Closed walks for free fermions on a graph of seven sites and seven bonds

Each site has one fermion mode, and the number of particles is free. Enclose the lowest eigenvalue E₀ of
  (a) H = (−2c₁†c₂ − 2c₂†c₃ − 2c₂†c₄ − c₃†c₅ − c₄†c₆ − 2c₅†c₇ − 2c₆†c₇ + h.c.)
  (b) H = (−c₁†c₂ + c₂†c₃ + c₂†c₄ + c₃†c₅ + c₄†c₆ − 2c₅†c₇ − 2c₆†c₇ + h.c.)
  (c) H = (−c₁†c₂ + c₂†c₃ + c₂†c₄ − c₃†c₅ − c₄†c₆ − c₅†c₇ − c₆†c₇ + h.c.) − c₁†c₁ − c₂†c₂ − c₃†c₃ − c₄†c₄ + c₅†c₅ + c₆†c₆ − c₇†c₇

Bounds, including intermediate ones, are rounded outwards (lower ones down, upper ones up). Percentages come from the rounded numbers as printed.

(a) Let T be the one-particle matrix. Filling its negative levels gives E₀ = (tr T − S)/2, with S = tr |T|. S is bounded through the traces of powers of T, which are sums over closed walks. Here tr T = 0. Applied to each site's unit vector, T, T² and T³ give
  site 1: (0, −2, 0, 0, 0, 0, 0), (4, 0, 4, 4, 0, 0, 0), (0, −24, 0, 0, −4, −4, 0)
  site 2: (−2, 0, −2, −2, 0, 0, 0), (0, 12, 0, 0, 2, 2, 0), (−24, 0, −26, −26, 0, 0, −8)
  site 3 (and 4, in another order): (0, −2, 0, 0, −1, 0, 0), (4, 0, 5, 4, 0, 0, 2), (0, −26, 0, 0, −9, −8, 0)
  site 5 (and 6): (0, 0, −1, 0, 0, 0, −2), (0, 2, 0, 0, 5, 4, 0), (−4, 0, −9, −8, 0, 0, −18)
  site 7: (0, 0, 0, 0, −2, −2, 0), (0, 0, 2, 2, 0, 0, 8), (0, −8, 0, 0, −18, −18, 0)
Their squared norms add up to tr T² = 4 + 12 + 2·5 + 2·5 + 8 = 44, tr T⁴ = 48 + 152 + 2·61 + 2·45 + 72 = 484 and tr T⁶ = 608 + 1992 + 2·821 + 2·485 + 712 = 5924. By Hölder's inequality, √((tr T²)³/tr T⁴) ≤ S ≤ √(n tr T²) for n sites. That is √(44³/484) ≤ S ≤ √(7·44), or 13.2664 ≤ S ≤ 17.5500.

By the rows' sums of absolute values, every level has a size x between 0 and 6. Sum over the levels a polynomial that is nonnegative there, and whose only odd power is x:
  (2x − 5)²(6 − x)(x + 11) = −4x⁴ + 339x² − 1445x + 1650, so S ≤ (−4·484 + 339·44 + 1650·7)/1445 = 4906/289 ≤ 16.9758
  (x² − 5x + 5)²(x² + 10x + 30) = x⁶ − 35x⁴ + 575x² − 1250x + 750, so S ≤ (5924 − 35·484 + 575·44 + 750·7)/1250 = 15.6272
  x(x − 3)²(6 − x)(2x² + 24x + 81) = −2x⁶ + 117x⁴ − 2349x² + 4374x, so S ≥ (2·5924 − 117·484 + 2349·44)/4374 ≥ 13.3918
Finally, E₀ = −S/2.

Hence −7.8136 ≤ E₀ ≤ −6.6959, a gap of 17% of the upper bound's depth below the spectrum's mean (at 0). Numerically (uncertified) E₀ ≈ −7.4031, so the upper bound has 63% of the slack.

(b) Here tr T = 0. Applied to each site's unit vector, T, T² and T³ give
  site 1: (0, −1, 0, 0, 0, 0, 0), (1, 0, −1, −1, 0, 0, 0), (0, −3, 0, 0, −1, −1, 0)
  site 2: (−1, 0, 1, 1, 0, 0, 0), (0, 3, 0, 0, 1, 1, 0), (−3, 0, 4, 4, 0, 0, −4)
  site 3 (and 4): (0, 1, 0, 0, 1, 0, 0), (−1, 0, 2, 1, 0, 0, −2), (0, 4, 0, 0, 6, 5, 0)
  site 5 (and 6): (0, 0, 1, 0, 0, 0, −2), (0, 1, 0, 0, 5, 4, 0), (−1, 0, 6, 5, 0, 0, −18)
  site 7: (0, 0, 0, 0, −2, −2, 0), (0, 0, −2, −2, 0, 0, 8), (0, −4, 0, 0, −18, −18, 0)
So tr T² = 1 + 3 + 2·2 + 2·5 + 8 = 26, tr T⁴ = 3 + 11 + 2·10 + 2·42 + 72 = 190 and tr T⁶ = 11 + 57 + 2·77 + 2·386 + 664 = 1658. By Hölder's inequality, √(26³/190) ≤ S ≤ √(7·26), or 9.6179 ≤ S ≤ 13.4908.

Now x ≤ 4:
  (2x − 3)²(4 − x)(x + 7) = −4x⁴ + 139x² − 363x + 252, so S ≤ (−4·190 + 139·26 + 252·7)/363 = 4618/363 ≤ 12.7218
  (x² − 4x + 3)²(x² + 8x + 19) = x⁶ − 23x⁴ + 235x² − 384x + 171, so S ≤ (1658 − 23·190 + 235·26 + 171·7)/384 = 4595/384 ≤ 11.9662
  x(2x − 5)²(4 − x)(36x² + 324x + 845) = −144x⁶ + 4504x⁴ − 56325x² + 84500x, so S ≥ (144·1658 − 4504·190 + 56325·26)/84500 ≥ 10.0288
Finally, E₀ = −S/2.

Hence −5.9831 ≤ E₀ ≤ −5.0144, a gap of 19% of the upper bound's depth below the spectrum's mean (at 0). Numerically E₀ ≈ −5.6904, so the upper bound has 70% of the slack.

(c) Here tr T = −3. Applied to each site's unit vector, T, T² and T³ give
  site 1: (−1, −1, 0, 0, 0, 0, 0), (2, 2, −1, −1, 0, 0, 0), (−4, −6, 3, 3, 1, 1, 0)
  site 2: (−1, −1, 1, 1, 0, 0, 0), (2, 4, −2, −2, −1, −1, 0), (−6, −10, 7, 7, 1, 1, 2)
  site 3 (and 4): (0, 1, −1, 0, −1, 0, 0), (−1, −2, 3, 1, 0, 0, 1), (3, 7, −5, −3, −4, −2, −1)
  site 5 (and 6): (0, 0, −1, 0, 1, 0, −1), (0, −1, 0, 0, 3, 1, 0), (1, 1, −4, −2, 3, 1, −4)
  site 7: (0, 0, 0, 0, −1, −1, −1), (0, 0, 1, 1, 0, 0, 3), (0, 2, −1, −1, −4, −4, −3)
So tr T² = 2 + 4 + 2·3 + 2·3 + 3 = 21, tr T⁴ = 10 + 30 + 2·16 + 2·11 + 11 = 105 and tr T⁶ = 72 + 240 + 2·113 + 2·48 + 47 = 681. By Hölder's inequality, √(21³/105) ≤ S ≤ √(7·21), or 9.3914 ≤ S ≤ 12.1244.

Now x ≤ 4:
  (2x − 3)²(4 − x)(x + 7) = −4x⁴ + 139x² − 363x + 252, so S ≤ (−4·105 + 139·21 + 252·7)/363 = 1421/121 ≤ 11.7439
  (2x² − 9x + 8)²(4x² + 36x + 97) = 16x⁶ − 456x⁴ + 6033x² − 11664x + 6208, so S ≤ (16·681 − 456·105 + 6033·21 + 6208·7)/11664 ≤ 11.4168
  x(x − 2)²(4 − x)(x² + 8x + 18) = −x⁶ + 26x⁴ − 232x² + 288x, so S ≥ (681 − 26·105 + 232·21)/288 = 941/96 ≥ 9.8020
Finally, E₀ = (−3 − S)/2.

Hence −7.2084 ≤ E₀ ≤ −6.4010, a gap of 16% of the upper bound's depth below the spectrum's mean (at −3/2). Numerically E₀ ≈ −7.0574, so the upper bound has 81% of the slack.